Sharing out the kinetic energy in He₂H₆⁹⁺ as a bicapped trigonal antiprism

Nuclei 1–3 (charge 1) are at height z = 0.32, 0.48 from the z axis, at azimuths 0°, 120° and 240°; nuclei 4–6 (charge 1) are at height z = −0.32, 0.48 from the z axis, at azimuths 60°, 180° and 300°; nucleus 7 (charge 2) is at (0,0,0.8); nucleus 8 (charge 2) is at (0,0,−0.8). They are held fixed. An electron in ℝ³, at distances r₁, …, r₈ from them, has H = −½Δ − 1/r₁ − … − 1/r₆ − 2/r₇ − 2/r₈ in atomic units. How well do fragments of fewer than 8 nuclei bound its ground energy E from below?

Bounds are rounded outwards (lower ones down, upper ones up). Gaps, and the percentages of them closed, come from the printed bounds.

The point group D₃d makes the sites within {1–6} and {7,8} equivalent. The distances are
site | to 1 | to 2 | to 3 | to 4 | to 5 | to 6 | to 7 | to 8
1 | 0 | 0.831 | 0.831 | 0.8 | 1.15 | 0.8 | 0.679 | 1.22
7 | 0.679 | 0.679 | 0.679 | 1.22 | 1.22 | 1.22 | 0 | 1.6

If H is an average of Hamiltonians with charges on fewer sites, E is at least the average of their ground energies, since H's ground state is a trial state for each of these fragments. If each fragment's weight is shared among its images under D₃d, it's enough to match the total charges 6 on {1–6} and 4 on {7,8}. Single atoms do best with charge 10 each and the weights 3/5 and 2/5, which gives E ≥ −50. For more sites, a search with linear programs picks weights, and charges in steps of 0.5. Beyond pairs it skips some sets of sites, favouring the most spread out. Pairs are certified in spheroidal coordinates, larger fragments by Birman–Schwinger.

With nearest-neighbour pairs:
−½Δ − 6/r₁ − 4/r₇ (sites 0.679 apart) ≥ −24.12, weight 1
Its images average to H, so E ≥ −24.12.

With all pairs:
−½Δ − 5/r₁ − 5/r₅ (sites 1.15 apart) ≥ −17.19, weight 3/5
−½Δ − 5/r₇ − 5/r₈ (sites 1.6 apart) ≥ −15.69, weight 2/5
The charges add up: (3/5)(10) = 6 on {1–6}; (2/5)(10) = 4 on {7,8}. So E ≥ −(3/5)(17.19) − (2/5)(15.69) ≥ −16.59.

With triples:
−½Δ − 3/r₁ − 3/r₂ − 3.5/r₈ (sites 0.831, 1.22, 1.22 apart) ≥ −12.25, weight 3/5
−½Δ − 3.5/r₁ − 3.5/r₂ − 4/r₈ ≥ −14.99, weight 3/10
−½Δ − 3/r₁ − 3/r₇ − 4/r₈ (sites 0.679, 1.22, 1.6 apart) ≥ −13.03, weight 1/10
The charges add up: (3/5)(6) + (3/10)(7) + (1/10)(3) = 6 on {1–6}; (3/5)(3.5) + (3/10)(4) + (1/10)(7) = 4 on {7,8}. So E ≥ −(3/5)(12.25) − (3/10)(14.99) − (1/10)(13.03) ≥ −13.15.

With quadruples:
−½Δ − 2/r₁ − 2/r₂ − 2/r₃ − 3/r₈ (sites 0.831, 0.831, 1.22, 0.831, 1.22, 1.22 apart) ≥ −10.65, weight 2/7
−½Δ − 2.5/r₁ − 2.5/r₂ − 2.5/r₃ − 3.5/r₈ ≥ −13.82, weight 2/7
−½Δ − 2.5/r₁ − 2.5/r₅ − 2.5/r₇ − 2.5/r₈ (sites 1.15, 0.679, 1.22, 1.22, 0.679, 1.6 apart) ≥ −12.10, weight 3/7
The charges add up: (2/7)(6) + (2/7)(7.5) + (3/7)(5) = 6 on {1–6}; (2/7)(3) + (2/7)(3.5) + (3/7)(5) = 4 on {7,8}. So E ≥ −(2/7)(10.65) − (2/7)(13.82) − (3/7)(12.10) ≥ −12.18.

All 8 nuclei together, with 16 Sturmian shells each, give −11.5898 ≤ E ≤ −11.5858 in 2.2 s. Gaps are measured from −11.5858.
fragments | site sets tried | lower | gap/(−E) | previous gap closed | added time
atoms | 2 | −50 | 332% | – | –
nearest-neighbour pairs | 1 | −24.12 | 108% | 67% | 0.3 s
all pairs | 6 | −16.59 | 43% | 60% | 0.5 s
triples | 4 | −13.15 | 14% | 69% | 14 s
quadruples | 5 | −12.18 | 5.1% | 62% | 18 s

By weight, the chosen pairs are 1.33 apart, against 0.937 over all 28 pairs. Searching again without one pair and its equivalents takes −16.59 to −17.43 for {1,5} and −16.95 for {7,8}. The pair bound lets each fragment choose its own state, with these uncertified moments:
state | ⟨−½Δ⟩ | ⟨1/r⟩ at 1–6 | ⟨1/r⟩ at 7,8
{1,5}, charges 5, 5 | 11.4 | 2.85 | –
{7,8}, charges 5, 5 | 12.2 | – | 2.79
all 8 | 2.7 | 1.48 | 1.37
On average they pay 11.7 of kinetic energy for 28.3 of attraction, where the real state pays 2.7 for 14.3.

The nuclei repel by at least 47.34, so the −24.12 from nearest-neighbour pairs, unlike the atoms' bound, puts this geometry above −2, the energy of He⁺ and 7 distant bare nuclei.